A wire network of four cells at flux 1/6 per square

1 1 · ·
· 1 2 ·
3 3 2 4

Equal digits mark the unit squares of one cell, and thin wires follow the cells' outlines. With f = 1/6 flux quanta per square, bound the lowest eigenvalue λ of (−i d/ds − a)², where a is the vector potential along a wire and junctions are Kirchhoff. In a superconductor, λ sets the Little–Parks shift of Tc.

Bounds are rounded outwards (lower ones down, upper ones up). Percentages come from the printed bounds.

From the picture's lower left corner, the junctions are at A(2, 2), B(1, 1), C(2, 1), D(3, 1), E(2, 0), F(3, 0). A ring of length P whose flux is δ from an integer costs at least (2πδ/P)². Share out each wire's kinetic energy among rings:

cells enclosed | wires | P | flux | level | share | share×level ≥
1 | AB AC BC | 8 | 1/2 | π²/64 | 2/5 | 0.0616
2 | AC AD CE DF EF | 6 | 1/3 | π²/81 | 3/10 | 0.0365
3 | BC BE CE | 6 | 1/3 | π²/81 | 1/2 | 0.0609
4 | DF DF′ | 4 | 1/6 | π²/144 | 1/2 | 0.0342
2, 3 | AC AD BC BE DF EF | 10 | 2/3 | π²/225 | 1/10 | 0.0043
2, 4 | AC AD CE DF′ EF | 8 | 1/2 | π²/64 | 1/5 | 0.0308
1, 2, 3 | AB AD BE DF EF | 14 | 7/6 | π²/1764 | 1/10 | 0.0005
1, 2, 3, 4 | AB AD BE DF′ EF | 16 | 4/3 | π²/576 | 3/10 | 0.0051

No wire's shares may exceed 1 in all, and each wire collects share×level from every ring through it. The phase θ is for later.

wire | cells beside it | ℓ | θ = 2πf∫x dy | share used | cost per probability
AB | 1 | 6 | π/3 | 4/5 | 0.0616 + 0.0005 + 0.0051 = 0.0672
AC | 1, 2 | 1 | −2π/3 | 1 | 0.0616 + 0.0365 + 0.0043 + 0.0308 = 0.1332
AD | 2 | 2 | −π | 1 | 0.0365 + 0.0043 + 0.0308 + 0.0005 + 0.0051 = 0.0772
BC | 1, 3 | 1 | 0 | 1 | 0.0616 + 0.0609 + 0.0043 = 0.1268
BE | 3 | 4 | 0 | 1 | 0.0609 + 0.0043 + 0.0005 + 0.0051 = 0.0708
CE | 2, 3 | 1 | −2π/3 | 1 | 0.0365 + 0.0609 + 0.0308 = 0.1282
DF | 2, 4 | 1 | −π | 1 | 0.0365 + 0.0342 + 0.0043 + 0.0005 = 0.0755
DF′ | 4 | 3 | −4π/3 | 1 | 0.0342 + 0.0308 + 0.0051 = 0.0701
EF | 2 | 1 | 0 | 1 | 0.0365 + 0.0043 + 0.0308 + 0.0005 + 0.0051 = 0.0772

The cheapest wire bounds the whole, so λ ≥ 0.0672, set by AB. From above, London's trial state has constant modulus. If its phase winds (1, 0, 0, 0) times around the cells, its loop currents 2πj obey Kirchhoff's equations, with lengths as resistances and winding − flux as the source:

8j₁ − j₂ − j₃ = 1 − 1/2
−j₁ + 6j₂ − j₃ − j₄ = −1/3
−j₁ − j₂ + 6j₃ = −1/3
−j₂ + 4j₄ = −1/6

Thus j ≈ (0.04671, −0.06735, −0.05900, −0.05851), and Σj×(right side) ≈ 0.07522. Times 4π², over the total length 20, this gives λ ≤ 0.1485. The windings (0, 1, 0, 0) give the next-lowest value, 0.2145.

Solving on each wire gives an exact count. The levels below k² number Σ⌊kℓ/π⌋ plus the negative pivots of the Hermitian matrix with diagonal Σ cot kℓ and off-diagonals −Σexp(iθ)/sin kℓ.

Here every kℓ is below π, so only the pivots count.

k | pivots, A to F | count
0.3576 | 3.18, 1.72, 3.61, 3.28, 3.03, 0.0035 | 0
0.3577 | 3.18, 1.72, 3.61, 3.28, 3.02, −0.00070 | 1

The count gives 0.127877 ≤ λ ≤ 0.127950. The rings reach 53% of that upper bound, and London's exceeds it by 16%.

The three methods at this and other fields:

flux f | rings' bound, best shares | λ | London's bound | windings
1/20 | 0.0126 | 0.0200 to 0.0201 | 0.0202 | (0, 0, 0, 0)
1/10 | 0.0466 | 0.0784 to 0.0785 | 0.0808 | (0, 0, 0, 0)
1/6 | 0.0717 | 0.127877 to 0.127950 | 0.149 | (1, 0, 0, 0)
1/5 | 0.0720 | 0.137 to 0.138 | 0.180 | (1, 0, 0, 0)
3/10 | 0.0685 | 0.0942 to 0.0943 | 0.168 | (1, 1, 1, 0)
2/5 | 0.0218 | 0.0637 to 0.0638 | 0.104 | (1, 1, 1, 0)
1/2 | 0.0685 | 0.101 to 0.102 | 0.188 | (2, 1, 1, 0)